Sharing out the kinetic energy in H₆⁵⁺ as a piece of the simple cubic lattice

Nuclei 1–6, each of charge 1, are fixed at (0,1,1), (1,0,1), (1,1,0), (1,1,1), (1,2,1) and (2,1,1), in units of 2.5. An electron in ℝ³, at distances r₁, …, r₆ from them, has H = −½Δ − 1/r₁ − … − 1/r₆ in atomic units. How well do fragments of fewer than 6 nuclei bound its ground energy E from below?

Bounds are rounded outwards (lower ones down, upper ones up). Gaps, and the percentages of them closed, come from the printed bounds.

The point group C₄v makes the sites within {1,2,5,6} equivalent. The distances are
site | to 1 | to 2 | to 3 | to 4 | to 5 | to 6
1 | 0 | 3.54 | 3.54 | 2.5 | 3.54 | 5
3 | 3.54 | 3.54 | 0 | 2.5 | 3.54 | 3.54
4 | 2.5 | 2.5 | 2.5 | 0 | 2.5 | 2.5

If H is an average of Hamiltonians with charges on fewer sites, E is at least the average of their ground energies, since H's ground state is a trial state for each of these fragments. If each fragment's weight is shared among its images under C₄v, it's enough to match the total charges 4 on {1,2,5,6}, 1 on {3} and 1 on {4}. Single atoms do best with charge 6 each and the weights 2/3, 1/6 and 1/6, which gives E ≥ −18. For more sites, a search with linear programs picks weights, and charges in steps of 0.5. Pairs are certified in spheroidal coordinates, larger fragments by Birman–Schwinger.

With nearest-neighbour pairs:
−½Δ − 5/r₁ ≥ −12.5, weight 2/15
−½Δ − 5/r₁ − 1.5/r₄ (sites 2.5 apart) ≥ −13.101, weight 2/3
−½Δ − 5/r₃ ≥ −12.5, weight 1/5
The charges add up: (2/15)(5) + (2/3)(5) = 4 on {1,2,5,6}; (1/5)(5) = 1 on {3}; (2/3)(1.5) = 1 on {4}. So E ≥ −(2/15)(12.5) − (2/3)(13.101) − (1/5)(12.5) ≥ −12.901.

With all pairs:
−½Δ − 3/r₁ − 3/r₆ (sites 5 apart) ≥ −5.101, weight 2/3
−½Δ − 3/r₃ − 3/r₄ (sites 2.5 apart) ≥ −5.735, weight 1/3
The charges add up: (2/3)(6) = 4 on {1,2,5,6}; (1/3)(3) = 1 on {3}; (1/3)(3) = 1 on {4}. So E ≥ −(2/3)(5.101) − (1/3)(5.735) ≥ −5.313.

With triples:
−½Δ − 2/r₁ − 2/r₃ − 2/r₆ (sites 3.54, 5, 3.54 apart) ≥ −3.160, weight 1/2
−½Δ − 2/r₁ − 2/r₄ − 2/r₆ (sites 2.5, 5, 2.5 apart) ≥ −3.632, weight 1/2
The charges add up: (1/2)(4) + (1/2)(4) = 4 on {1,2,5,6}; (1/2)(2) = 1 on {3}; (1/2)(2) = 1 on {4}. So E ≥ −(1/2)(3.160) − (1/2)(3.632) ≥ −3.396.

With quadruples:
−½Δ − 1.5/r₁ − 1.5/r₂ − 1.5/r₅ − 1.5/r₆ (sites 3.54, 3.54, 5, 5, 3.54, 3.54 apart) ≥ −2.393, weight 1/3
−½Δ − 1.5/r₁ − 1.5/r₃ − 1.5/r₄ − 1.5/r₆ (sites 3.54, 2.5, 5, 2.5, 3.54, 2.5 apart) ≥ −2.991, weight 2/3
The charges add up: (1/3)(6) + (2/3)(3) = 4 on {1,2,5,6}; (2/3)(1.5) = 1 on {3}; (2/3)(1.5) = 1 on {4}. So E ≥ −(1/3)(2.393) − (2/3)(2.991) ≥ −2.792.

All 6 nuclei together, with 15 Sturmian shells each, give −2.5197 ≤ E ≤ −2.5166 in 1.8 s. Gaps are measured from −2.5166.
fragments | site sets tried | lower | gap/(−E) | previous gap closed | added time
atoms | 3 | −18 | 615% | – | –
nearest-neighbour pairs | 2 | −12.901 | 413% | 33% | 0.3 s
all pairs | 5 | −5.313 | 111% | 73% | 0.2 s
triples | 6 | −3.396 | 35% | 69% | 7.5 s
quadruples | 5 | −2.792 | 11% | 69% | 5.5 s

By weight, the chosen pairs are 4.17 apart, against 3.39 over all 15 pairs. Searching again without one pair and its equivalents takes −5.313 to −5.480 for {1,6} and −5.396 for {3,4}. The pair bound lets each fragment choose its own state, with these uncertified moments:
state | ⟨−½Δ⟩ | ⟨1/r⟩ at 1,2,5,6 | ⟨1/r⟩ at 3 | ⟨1/r⟩ at 4
{1,6}, charges 3, 3 | 4.50 | 1.60 | – | –
{3,4}, charges 3, 3 | 4.33 | – | 1.68 | 1.68
all 6 | 0.57 | 0.406 | 0.457 | 1.01
On average they pay 4.44 of kinetic energy for 9.75 of attraction, where the real state pays 0.57 for 3.1.

The nuclei repel by at least 4.662, so the −3.396 from triples, unlike the atoms' bound, puts this geometry above −0.5, the energy of hydrogen and 5 distant bare nuclei.